Bounds on the spin states of a tetrahedron of two-orbital ions with six electrons

The cluster has eight orbitals and six electrons, with model parameters in eV:
- ions A, B, C and D: orbitals a and b at ε = 0, with a raised by 0.3; U = 2.5, J = 0.5
Each atom has Σ εᵢnᵢ + U Σ nᵢ↑nᵢ↓, plus Kanamori's (U − 5J/2)nᵢnⱼ − 2J Sᵢ·Sⱼ + J(c†ᵢ↑c†ᵢ↓cⱼ↓cⱼ↑ + h.c.) for each pair of its orbitals. The hopping −t Σσ (c†ᵢσ cⱼσ + h.c.) has t = 0.4 for A(a)–B(a), B(a)–C(a), C(a)–D(a), A(a)–D(a), A(a)–C(a) and B(a)–D(a); t = 0.1 for A(b)–B(b), B(b)–C(b), C(b)–D(b), A(b)–D(b), A(b)–C(b) and B(b)–D(b).

E(S) is this finite model's lowest energy with total spin S, measured from 2.6 eV, the rounded minimum without hopping. Which spin is lowest, and how much of the Hilbert space does a proof need?

Bounds are rounded outwards (lower ones down, upper ones up, after a tiny safety margin that can shift even round values). Unless stated otherwise, differences and percentages come from the printed numbers.

Write n(s) for an atom with n electrons and spin s. The atomic multiplets used below are
- A, B, C and D: 0(0) at 0; 1(1/2) at 0 and 0.3; 2(1) at 1.3; 2(0) at 2.217, 2.3 and 3.383; 3(1/2) at 5.3 and 5.6

Sort the states of spin S into classes by the multiplet on each atom, merging classes that differ by a symmetry of the bond pattern. If a state's parts have lengths xₖ, then ⟨H⟩ ≥ Σ fₖxₖ² − 2Σ τₖₗxₖxₗ, where fₖ is class k's atomic energy and τₖₗ, for l < k, is the norm of the hopping between two classes. So this comparison matrix's lowest eigenvalue bounds E(S) from below. H also conserves the parity of the electron count in each of {A(a), B(a), C(a), D(a)} and {A(b), B(b), C(b), D(b)}, so each parity sector can have its own matrix, and E(S) is at least the least of their bounds. Numerically a lowest state lies in (even, even) for S = 0 and 3. There the matrix has 42 classes for S = 0 and two classes for S = 3, of which the table lists the main ones. Hopping within a class lowers f by the amount shown.

class | A B C D | f | τ to earlier rows, S = 0 | τ to earlier rows, S = 3 | x² at the bound, S = 0 | true weight
1 | 2(1) 2(1) 1(1/2) 1(1/2) | 0 | 1.20 within | 0.800 within | 0.593 | 0.796
2 | 2(1) 2(1) 1(1/2) 1(1/2) | 0.6 | 0.300 within | 0.200 within | 0.028 | <10⁻⁵
3 | 2(1) 2(0) 1(1/2) 1(1/2) | 1 | 0.800 to 1, 0.566 within | no such state | 0.149 | 0.097
4 | 2(1) 2(0) 1(1/2) 1(1/2) | 1.217 | 0.174 to 1, 0.394 to 2, 0.0870 to 3, 0.328 within | no such state | 0.044 | 0.009
5 | 2(1) 2(0) 1(1/2) 1(1/2) | 1.6 | 0.200 to 2, 0.197 to 4, 0.141 within | no such state | 0.007 | <10⁻⁵
6 | 2(0) 2(0) 1(1/2) 1(1/2) | 2 | 0.849 to 3, 0.400 within | no such state | 0.017 | 0.014
7 | 2(0) 2(0) 1(1/2) 1(1/2) | 2.217 | 0.151 to 3, 0.433 to 4, 0.341 to 5, 0.123 to 6, 0.423 within | no such state | 0.011 | 0.0009
8 | 2(1) 2(1) 2(0) 0(0) | 2.217 | 0.174 to 1, 0.394 to 2, 0.707 to 4 | no such state | 0.011 | 0.003
9 | 2(1) 2(0) 1(1/2) 1(1/2) | 2.383 | 0.0985 to 1, 0.696 to 2, 0.0493 to 3, 0.196 to 4, 0.348 to 5, 0.520 within | no such state | 0.019 | 0.001
10 | 2(0) 2(0) 1(1/2) 1(1/2) | 3 | 0.603 to 4, 0.348 to 7, 0.341 to 9, 0.100 within | no such state | 0.005 | 0.0004
11 | 3(1/2) 1(1/2) 1(1/2) 1(1/2) | 5.3 + 0.3 − 2.6 = 3 | 0.173 to 1, 0.141 to 3, 0.499 to 4, 0.100 to 6, 0.533 to 7, 0.282 to 9, 0.566 to 10 | no such state | 0.013 | 0.003
12 | 3(1/2) 1(1/2) 1(1/2) 1(1/2) | 5.6 − 2.6 = 3 | 1.10 to 1, 0.693 to 3, 0.490 to 6, 0.173 to 10 | no such state | 0.057 | 0.070
13 | 3(1/2) 1(1/2) 1(1/2) 1(1/2) | 3.6 | 0.693 to 2, 0.282 to 4, 0.566 to 5, 0.302 to 7, 0.499 to 9 | no such state | 0.007 | <10⁻⁵
14 | 3(1/2) 2(1) 1(1/2) 0(0) | 4 | 0.200 to 1, 0.100 to 3, 0.348 to 4, 0.564 to 8, 0.197 to 9, 0.612 to 11, 0.325 within | no such state | 0.008 | 0.003
the rest | … | … | … | … | 0.031 | 0.003

With their entries unrounded, the whole matrices' lowest eigenvalues are at least −2.088 and −0.801. Next, keep all states below a cut in f. Alone they give an upper bound. Keeping their coupling to the rest, whose own block is replaced by floors from its comparison matrix, gives a lower bound. For S = 0 the cuts keep 60, 324, 944 and 1140 of 1176 states. The last row is a verified diagonalization, and the others took 13 s in all.

method | E(0) | E(1) | E(2) | E(3)
classes by charge alone | ≥ −2.756 | ≥ −2.652 | ≥ −2.334 | ≥ −1.112
classes by multiplet | ≥ −2.088 | ≥ −2.249 | ≥ −1.934 | ≥ −0.801
classes by multiplet and parity | ≥ −2.088 | ≥ −2.249 | ≥ −1.934 | ≥ −0.801
cut at 1 eV | [−2.088, −1.199] | [−2.249, −1.199] | [−1.729, −1.199] | [−0.801, −0.799]
cut at 3 eV | [−1.977, −1.408] | [−1.953, −1.385] | [−1.693, −1.342] | [−0.801, −0.799]
cut at 6 eV | [−1.793, −1.789] | [−1.760, −1.758] | [−1.692, −1.691] | [−0.801, −0.799]
cut at 10 eV | [−1.792, −1.791] | [−1.760, −1.759] | [−1.692, −1.691] | [−0.801, −0.799]
all states | [−1.7920, −1.7919] | [−1.7599, −1.7598] | [−1.6920, −1.6919] | [−0.8001, −0.7999]

For S = 0 the multiplet bound in the sector shown misses the last row's upper end by 0.2961 eV, or 17% of |E(0)|, which measures the gain from hopping. Making the true state's couplings between classes all negative accounts for 4% of the unrounded slack; that part is interference around loops of classes. The ground state is a singlet, and the triplet is 32.0 to 32.2 meV higher. Given its upper bound, the rows down to the cut at 6 eV already exclude the other spins shown. Comparing the bounds by multiplet and parity with each other would wrongly favour S = 1.

With every hopping scaled, the bound by multiplet and parity and a numerical eigenvector give these brackets.

factor | E(0) | E(1) | E(2) | E(3) | width/|E(0)|
0.25 | [−0.367, −0.348] | [−0.364, −0.342] | [−0.352, −0.332] | [−0.20001, −0.19999] | 5.5%
0.5 | [−0.849, −0.776] | [−0.853, −0.761] | [−0.807, −0.731] | [−0.40001, −0.39999] | 9.4%
1.5 | [−3.803, −2.931] | [−4.177, −2.882] | [−3.443, −2.771] | [−1.20001, −1.19999] | 30%
2 | [−5.717, −4.139] | [−6.221, −4.070] | [−5.038, −3.903] | [−1.701, −1.599] | 38%